TM gap above band 6 of a rectangular photonic crystal of square rods, with plane group p2gg

Light in the plane of an infinite crystal obeys −∇²E = (2πν)² εE, for the field perpendicular to the plane, where ν is 1 over the vacuum wavelength. The cell is spanned by perpendicular vectors of lengths 1 and 1.25. With centres in fractional coordinates, ε = 16 in squares of side 0.12 (parallel to the axes) centred at (1/4, 0.2), (1/4, 0.7), (3/4, 0.3) and (3/4, 0.8); ε = 16 in squares of side 0.18 (parallel to the axes) centred at (0, 0) and (1/2, 1/2); and ε = 1 elsewhere. Bound max ν₆(k) and min ν₇(k) over the Brillouin zone.

Bounds, including that on |k|, are rounded outwards (lower ones down, upper ones up). So are the percentages that bound gap/midgap, which come from the printed bounds on ν.

Wave vectors are listed in the reciprocal basis, so exp(2πi G·r) is periodic for integers G = (h, j), and |G|² = h² + 0.64j². The squares fill f = 4×0.12²/1.25 ≈ 0.04608 and 2×0.18²/1.25 ≈ 0.05184 of the cell. So ε has mean 2.469 and Fourier coefficients 15 × Σ f F S, where F is the product of sin x/x at x = π × side × each Cartesian component of G, and S is the mean of exp(−2πi G·r) over the centres. These are the first few, with each entry calculated from unrounded values:

G | G² | F | S | coefficient
(0, 1) | 0.64 | 0.985, 0.966 | 0, 0 | 0
(1, 0) | 1 | 0.976, 0.948 | 0, 0 | 0
(1, 1) | 1.64 | 0.962, 0.916 | 0, 1 | 0.712
(0, 2) | 2.56 | 0.940, 0.869 | −0.809, 1 | 0.150
(1, 2) | 3.56 | 0.918, 0.823 | −0.588, 0 | −0.373
(2, 0) | 4 | 0.908, 0.800 | −1, 1 | −0.005
(2, 1) | 4.64 | 0.894, 0.773 | 0, 0 | 0

Write [g] for a function's matrix in the kept plane waves. Ritz's method, with [ε], gives upper bounds. By Cauchy–Schwarz, multiplication by a positive g is at least the operator that is [1/g]⁻¹ on those waves and 0 on the rest. Apply that to g = c − ε, with a constant c > 16. The omitted waves then decouple and see ε = c. So replacing [ε] by c − [1/g]⁻¹ gives lower bounds, so long as each omitted wave has |k + G|² ≥ cν².

Symmetry and time reversal leave 1/4 of the zone, a quadrilateral with corners Γ = (0, 0), Y = (0, 1/2), X = (1/2, 0) and S = (1/2, 1/2). There |k| ≤ 0.641, so c = (least omitted |G| − 0.641)²/0.97², rounded down, serves up to ν = 0.97. Where a coarse search puts the edges:

waves | next G² | c | ν₆ at Γ | ν₇ at (3/8, 0) | time
15 | 4 | 1.96 | ≤ 0.689, no lower bound | ≤ 0.957, no lower bound | 4 ms
47 | 11.56 | 8.09 | ≤ 0.621, no lower bound | ≤ 0.917, no lower bound | 7 ms
133 | 35.24 | 29.8 | [0.566, 0.600] | [0.819, 0.869] | 41 ms
353 | 89.96 | 83.1 | [0.5908, 0.5974] | [0.8512, 0.8584] | 0.3 s

With 353 waves, the symmetry points and corners have:

k | vacuum ν² | ν₆ | ν₇
Γ | 0, 16/25 (×2), 1 (×2), 41/25 (×4) | [0.590, 0.598] | [0.868, 0.878]
Y | 4/25 (×2), 29/25 (×4), 36/25 (×2) | [0.568, 0.575] | [0.884, 0.895]
X | 1/4 (×2), 0.89 (×4), 9/4 (×2) | [0.546, 0.552] | [0.852, 0.860]
S | 0.41 (×4), 1.69 (×4) | [0.580, 0.587] | [0.853, 0.862]

The quadratic form is convex in k. So on a triangle, the top Ritz value in the centre's six lowest states is greatest at a corner, and bounds ν₆ from above. Five triangles give ν₆ ≤ 0.615:

corners | its ν there
Γ, Y, (1/4, 1/4) | 0.615, 0.591, 0.602
Γ, (1/4, 0), (1/4, 1/4) | 0.613, 0.592, 0.595
(1/4, 0), X, (1/4, 1/4) | 0.591, 0.562, 0.602
(1/4, 1/4), Y, S | 0.596, 0.612, 0.609
(1/4, 1/4), X, S | 0.598, 0.570, 0.611

For ν₇, take the lower-bound form, replace it by its tangent in k at the centre, and add a large penalty, of rank six, on its own six lowest states there. The least eigenvalue is then at most ν₇², and concave in k, so it's least at a corner. Five triangles give ν₇ ≥ 0.829:

corners | its ν there
Γ, Y, (1/4, 1/4) | 0.844, 0.873, 0.847
Γ, (1/4, 0), (1/4, 1/4) | 0.855, 0.849, 0.849
(1/4, 0), X, (1/4, 1/4) | 0.849, 0.839, 0.846
(1/4, 1/4), Y, S | 0.852, 0.867, 0.829
(1/4, 1/4), X, S | 0.849, 0.830, 0.833

Now bisect the worst cell repeatedly, each half keeping its parent's bound if that is better.

triangles | max ν₆ ≤ | min ν₇ ≥ | gap/midgap ≥ | time
2 + 2 | 0.655 | 0.786 | 18.1% | 0.2 s
5 + 5 | 0.615 | 0.829 | 29.6% | 0.6 s
20 + 20 | 0.599 | 0.848 | 34.4% | 2.8 s
80 + 80 | 0.598 | 0.851 | 34.9% | 11 s

So 0.598 < ν < 0.851 has no TM mode. Conversely ν₆ ≥ 0.5908 at Γ and ν₇ ≤ 0.8584 at (3/8, 0), which encloses both edges and limits the ratio to 37.0%. Before rounding, the cutoff's uncertainty in those two levels makes up nearly all of the enclosures' combined width. The Ritz states of ν₆ at Γ and ν₇ at X hold 87% and 64% of their electric energy where ε = 16.

With 147 waves and other sizes:

side | max ν₆ | min ν₇
0.09, 0.15 | [0.625, 0.716] | [0.873, 0.915]
0.11, 0.17 | [0.572, 0.633] | [0.816, 0.899]
0.13, 0.19 | [0.524, 0.571] | [0.754, 0.846]
0.15, 0.21 | [0.483, 0.525] | [0.695, 0.771]

Raising ε anywhere lowers every frequency, so 0.633 < ν < 0.754 stays free of TM modes even if each side errs independently by up to 0.01.